Five strictly correlated electrons in a row of three model atoms

On a continuous line, the density ρ is a sum of normalized peaks, with weights 1 for exp(−|x|), 2 for exp(−|x − 5|) and 2 for exp(−3|x − 9|). Pairs at distance d repel with w = 1/d. V is the least mean repulsion of any plan, a joint distribution of the five positions with density ρ.

Bounds on the repulsion are rounded outwards (lower ones down, upper ones up), but the terms of a sum to the nearest. Gaps come from the printed numbers.

Let N(x) be the mean number to the left of x. For falling, convex w, Seidl's plan is optimal (Colombo, De Pascale and Di Marino): draw t uniformly from (0, 1), and put the electrons where N(x) = t, t + 1, t + 2, t + 3 and t + 4. It keeps the count in every interval as steady as whole numbers allow. Here the electrons' territories meet at x = 2.15, 5.00, 8.00 and 9.01.

To bound its energy, cut t into K equal slices. Since w is convex, a pair's mean repulsion in a slice is at least w at its mean distance (Jensen), and at most the chord of w there, drawn across all distances that the positions' ranges allow (w at the least, if they are unbounded). For K = 5, with the chords from unrounded positions:
t | ranges of the positions | mean positions | repulsion ≥ | ≤
0 to 0.2 | −∞ to −0.93, 2.15 to 3.47, 5.00 to 5.23, 8.00 to 8.51, 9.01 to 9.08 | −1.930, 2.890, 5.111, 8.310, 9.042 | 0.207 + 0.142 + 0.098 + 0.091 + 0.450 + 0.185 + 0.163 + 0.313 + 0.254 + 1.366 ≥ 3.26 | 3.72
0.2 to 0.4 | −0.93 to −0.24, 3.47 to 4.10, 5.23 to 5.51, 8.51 to 8.71, 9.08 to 9.18 | −0.543, 3.816, 5.363, 8.622, 9.128 | 0.229 + 0.169 + 0.109 + 0.103 + 0.646 + 0.208 + 0.188 + 0.307 + 0.266 + 1.976 ≥ 4.20 | 4.46
0.4 to 0.6 | −0.24 to 0.20, 4.10 to 4.50, 5.51 to 5.92, 8.71 to 8.84, 9.18 to 9.32 | −0.0149, 4.3138, 5.7031, 8.7819, 9.2431 | 0.2310 + 0.1749 + 0.1137 + 0.1080 + 0.7198 + 0.2238 + 0.2029 + 0.3248 + 0.2825 + 2.1683 ≥ 4.54 | 4.81
0.6 to 0.8 | 0.20 to 0.84, 4.50 to 4.78, 5.92 to 6.61, 8.84 to 8.93, 9.32 to 9.55 | 0.491, 4.647, 6.225, 8.890, 9.422 | 0.241 + 0.174 + 0.119 + 0.112 + 0.634 + 0.236 + 0.209 + 0.375 + 0.313 + 1.880 ≥ 4.29 | 4.57
0.8 to 1 | 0.84 to 2.15, 4.78 to 5.00, 6.61 to 8.00, 8.93 to 9.01, 9.55 to ∞ | 1.42, 4.90, 7.28, 8.97, 9.92 | 0.287 + 0.171 + 0.132 + 0.118 + 0.420 + 0.246 + 0.199 + 0.592 + 0.379 + 1.053 ≥ 3.59 | 4.89

Averaging over the slices, with the last upper bound standing for V in gap/V:
K | V ≥ | V ≤ | gap/V | time
1 | 3.80 | no bound | – | 0.01 s
2 | 3.82 | 7.03 | 80% | 0.01 s
5 | 3.976 | 4.490 | 13% | 0.03 s
20 | 4.025 | 4.070 | 1.1% | 0.1 s
100 | 4.0308 | 4.0347 | 0.097% | 0.6 s
500 | 4.03132 | 4.03181 | 0.012% | 3 s

The dual certificate is the Kantorovich potential u, whose slope at x is the leftward force from the other electrons when one is at x. With u(−∞) = 0, uncertified and from unrounded positions:
x | ρ | N(x) | the others | u′ | u
−3 | 0.025 | 0.025 | 2.4, 5.0, 8.1, 9.0 | 0.07 | 0.49
−2 | 0.069 | 0.069 | 2.7, 5.1, 8.3, 9.0 | 0.08 | 0.56
−1 | 0.19 | 0.186 | 3.4, 5.2, 8.5, 9.1 | 0.10 | 0.66
0 | 0.51 | 0.507 | 4.3, 5.7, 8.8, 9.2 | 0.11 | 0.76
1 | 0.20 | 0.834 | 4.8, 6.8, 8.9, 9.6 | 0.13 | 0.88
2 | 0.12 | 0.982 | 5.0, 7.9, 9.0, 10.4 | 0.18 | 1.02
3 | 0.16 | 1.110 | −1.5, 5.1, 8.4, 9.0 | 0.24 | 1.21
4 | 0.38 | 1.359 | −0.3, 5.4, 8.7, 9.2 | 0.51 | 1.57
5 | 1.0 | 1.997 | 2.1, 8.0, 9.0, 11.2 | 0.08 | 2.01
6 | 0.37 | 2.631 | 0.3, 4.5, 8.9, 9.3 | −0.29 | 1.74
7 | 0.14 | 2.867 | 1.2, 4.9, 9.0, 9.7 | 0.15 | 1.66
8 | 0.20 | 3.000 | 2.2, 5.0, 9.0, 13.7 | 0.88 | 2.15
9 | 3.0 | 3.982 | 2.0, 5.0, 7.9, 10.4 | −0.42 | 4.72
10 | 0.16 | 4.943 | 1.7, 4.9, 7.6, 9.0 | −1.21 | 1.81

Moving the peaks, with their shapes fixed (K = 200):
centres | V ≥ | V ≤
0, 2.5, 4.5 | 6.0873 | 6.0889
0, 3.75, 6.75 | 4.7382 | 4.7400
0, 7.5, 13.5 | 3.3630 | 3.3642
0, 10, 18 | 3.0591 | 3.0604